Weighted clusters for the spin-1/2 ring-exchange model on a bond-depleted simple cubic lattice, J = (0.5, 1, 1, 0.3), K = 0.05

Spins 1/2 sit on an infinite simple cubic lattice with 2/15 of its bonds removed. Its 3D cell has five sites (A, B1 to B4), and A(1,0,0) is A shifted by (1,0,0) cells. Each cell's 13 bonds form four symmetry classes:
class 1, J₁ = 0.5: A–A(1,0,0) (making chains)
class 2, J₂ = 1: B1–B1(1,0,0), B2–B2(1,0,0), B3–B3(1,0,0), B4–B4(1,0,0) (making chains)
class 3, J₃ = 1: A–B1, A–B2(0,1,0), A–B3(0,0,1), A–B4(0,1,1) (making four-arm stars)
class 4, J₄ = 0.3: B1–B2, B1–B3, B2–B4, B3–B4 (making squares)
H = Σ J Sᵢ·Sⱼ + K Σ R counts each bond once, with K = 0.05 and ħ = 1. Each cell has a term R on the rings A–A(1,0,0)–B1(1,0,0)–B1, A–A(1,0,0)–B2(1,1,0)–B2(0,1,0), A–A(1,0,0)–B3(1,0,1)–B3(0,0,1) and A–A(1,0,0)–B4(1,1,1)–B4(0,1,1). It is the cyclic permutation of the four spins plus its inverse. Bound the ground-state energy per site, e.

Bounds are rounded outwards (lower ones down, upper ones up). Unless stated otherwise, gaps and percentages come from the printed numbers.

Let c₁, c₂, c₃, c₄ be the means of ⟨S·S⟩ over each class and r that of ⟨R⟩ over the rings. Then e = 0.1 c₁ + 0.8 c₂ + 0.8 c₃ + 0.24 c₄ + 0.04 r. One bond has S·S = −3/4, 1/4 at total spin 0, 1, with levels −0.375, 0.125 in class 1; −0.75, 0.25 in classes 2 and 3; −0.225, 0.075 in class 4. R lies between −2 and 2. Term by term, e ≥ −(1/5) × 0.375 − (8/5) × 0.75 − (4/5) × 0.225 − (4/5) × 0.1 = −1.5350.

Any state bounds e from above. These repeat a unit along the given cell vectors, perhaps with commuting or disjoint gates on top, so that interval arithmetic can evaluate them on the infinite lattice.
optimized unit | repeated by | e ≤
ten unentangled spins | (2,0,0) (1,0,−1) (1,−1,0) | −0.485 + 10⁻⁶
one 16-site and one 4-site cluster | (3,1,0) (1,0,1) (1,−1,0) | −0.5826
two 10-site clusters joined by five 4-site gates | (2,0,0) (0,1,1) (0,1,−1) | −0.6131

For Anderson's cluster bound, spread one cell's total couplings, 0.5 for c₁, 4 for c₂, 4 for c₃, 1.2 for c₄ and 0.2 for r, over the matching terms in a cluster, to make an operator W. Averaged over its symmetry copies, ⟨W⟩ = 5e in the ground state, so e ≥ λ/5 for its lowest eigenvalue λ. The weights can be tuned, and other terms added with weights that cancel over equivalent places, since neither changes that average. These are five of 35 clusters tried with tuned weights, each the best trade-off of bound and simplicity in its size range, except IV, picked as a weaker contrast:
I, B1 with its five neighbours and two further sites: B1, A, B2, B3, B1(1,0,0), B1(−1,0,0), A(1,0,0), A(−1,0,0)
II, a class-3 bond with eight of its nine neighbours: A, B1, B2(0,1,0), B3, B3(0,0,1), A(1,0,0), A(−1,0,0), B1(1,0,0), B1(−1,0,0), B2
III, a class-3 bond with its nine neighbours and two further sites: A, B1, B2(0,1,0), B3, B3(0,0,1), A(1,0,0), A(−1,0,0), B1(1,0,0), B1(−1,0,0), B2, B4(0,1,1), B2(1,1,0), B2(−1,1,0)
IV, a class-4 bond with seven of its eight neighbours and four further sites: B1, B2, B3, B4, A(0,−1,0), B1(1,0,0), B1(−1,0,0), B2(1,0,0), B2(−1,0,0), A(1,−1,0), A(−1,−1,0), B3(1,0,0), B3(−1,0,0)
V, a hexagon with ten of its 20 neighbours: A, B1, B2, A(0,−1,0), B4(0,0,1), B3(0,0,1), B3, B2(0,0,1), B1(1,0,0), B1(−1,0,0), B4(1,0,1), B4(−1,0,1), A(1,0,0), A(−1,0,0), A(1,−1,0), A(−1,−1,0)

The table has certified lower bounds on e, with the number of free weights in brackets. The gap is from a row's best bound to the best trial state's energy, relative to 0.6231, that state's depth below the infinite-temperature energy 0.01.
cluster | sites | bonds by class | equal weights | tuned weights | added pair terms | added four-site terms | gap | seconds
I | 8 | 2+2+3+2 | −0.7568 | −0.7234 (2) | −0.7221 (4) | none free | 17% | 0.2
II | 10 | 2+2+5+2 | −0.7669 | −0.7068 (4) | −0.7056 (10) | −0.7042 (23) | 15% | 0.4
III | 13 | 2+4+8+2 | −0.7384 | −0.6874 (8) | −0.6768 (25) | not run | 10% | 2
IV | 13 | 2+6+3+8 | −0.8685 | −0.7234 (8) | −0.7126 (25) | not run | 16% | 4
V | 16 | 4+4+8+4 | −0.7841 | −0.7101 (3) | −0.6962 (12) | not run | 13% | 19
On III, tuned weights close 41% of the gap from −0.7384 and added pair terms 8.5%. The 13 sites of III beat the 16 of V by 0.0194.

Number the sites of III from 1 to 13. Each row's terms share its weight evenly.
for | terms | equal weight | mean in a ground state of that W | tuned weight
c₁ | 1–6, 1–7 | 0.5 | −0.170 | 0.5
c₂ | 2–8, 2–9 | 2 | −0.389 | 3.23
c₂ | 3–12, 3–13 | 2 | −0.472 | 0.77
c₃ | 1–2 | 0.5 | −0.179 | 1.84
c₃ | 1–3 | 0.5 | −0.162 | 0.83
c₃ | 1–5 | 0.5 | −0.472 | 0.34
c₃ | 1–11 | 0.5 | −0.472 | 0.34
c₃ | 6–8, 7–9 | 1 | −0.449 | 0.42
c₃ | 6–12, 7–13 | 1 | −0.384 | 0.23
c₄ | 2–4 | 0.6 | −0.321 | 0.6
c₄ | 2–10 | 0.6 | −0.321 | 0.6
r | 1–6–8–2, 7–1–2–9 | 0.1 | −0.112 | 0.12
r | 1–6–12–3, 7–1–3–13 | 0.1 | −0.119 | 0.08
Equal weights let c₃ be −0.472 on 1–11 but −0.162 on the equivalent 1–3. Tuning gives these two terms the weights 0.34 and 0.83, and both means become −0.346 in a mixture of the tuned W's lowest states. For total Sᶻ = 1/2, 3/2, 5/2, 7/2, 9/2, W's lowest levels are −3.4369, −3.3719, −3.2507, −3.0615, −2.7889, and no other sector goes below the least of them. With these rounded weights, interval Cholesky factorization proves W ≥ −3.4370, so e ≥ −0.6874.

That optimum still tells apart operators that the lattice makes equivalent. Added terms equalize the sets (a), (b) and (c) in turn, each the best of up to four tried, using twelve of the 17 further free weights.
set | added terms | mean just before its turn | weight
(a) | S·S on 2–3 | 0.172 | −1.088
(a) | S·S on 2–5 | 0.219 | 0.172
(a) | S·S on 3–11 | 0.223 | 0.082
(a) | S·S on 5–11 | 0.250 | 0.119
(a) | S·S on 8–12, 9–13 | 0.208 | 0.715
(b) | S·S on 2–12, 2–13 | −0.173 | 0.473
(b) | S·S on 3–8, 3–9 | −0.216 | −0.485
(b) | S·S on 5–8, 5–9 | −0.207 | −0.025
(b) | S·S on 11–12, 11–13 | −0.180 | 0.037
(c) | S·S on 1–8, 1–9 | 0.222 | 0.007
(c) | S·S on 1–12, 1–13 | 0.221 | −0.129
(c) | S·S on 2–6, 2–7 | 0.223 | 0.084
(c) | S·S on 3–6, 3–7 | 0.215 | −0.332
(c) | S·S on 5–6, 5–7 | 0.217 | 0.15
(c) | S·S on 6–11, 7–11 | 0.228 | 0.22
The 13 earlier weights are now 0.5, 3.347, 0.653, 1.871, 0.695, 0.439, 0.406, 0.405, 0.184, 0.6, 0.6, 0.133, 0.067. With this rounding, W ≥ −3.3865, so e ≥ −0.6773, a gain of 0.0101. With unrounded weights, the three steps bring 76.5%, 19.7% and 3.8% of the gain. The table's −0.6768 comes from a separate certificate, with all 25 free weights tuned to seven decimals.

The best lower bound is the table's entry for III with added pair terms, whose certificate isn't printed. So −0.6768 ≤ e ≤ −0.6131, which is 0.1281 to 0.1918 below the unentangled state's −0.485. Diagonalizing 20 sites with periods (3,1,0) (1,0,1) (1,−1,0) gives an uncertified −0.6525.
uncertified mean | optimum of cluster III | best trial state | difference × coefficient in e
c₁ | −0.2469 | −0.2260 | 0.0021
c₂ | −0.4050 | −0.3632 | 0.0334
c₃ | −0.3407 | −0.3248 | 0.0127
c₄ | −0.2431 | −0.1847 | 0.0140
r | 0.0687 | 0.1044 | 0.0014
The last column adds up to 0.0636, which differs from cluster III's gap of 0.0637 owing to rounding.

Retuning cluster III, without added terms, at other values of K gives these bounds, beside some of its uncertified means:
K | e ≥ | r
−0.55 | −0.9703 | 0.87
−0.35 | −0.8426 | 0.72
−0.15 | −0.7416 | 0.52
0.25 | −0.7436 | −0.77
0.45 | −0.9008 | −1.11
0.85 | −1.2959 | −1.37
Used as a trial state at another K, the original ground state has energy e + (0.8 r)(K − 0.05), which can't be below that row's bound. Since e ≤ −0.6131, K = 0.25 gives r ≥ (−0.7436 + 0.6131)/0.16 ≥ −0.816 and K = −0.35 gives r ≤ (−0.8426 + 0.6131)/(−0.32) ≤ 0.718.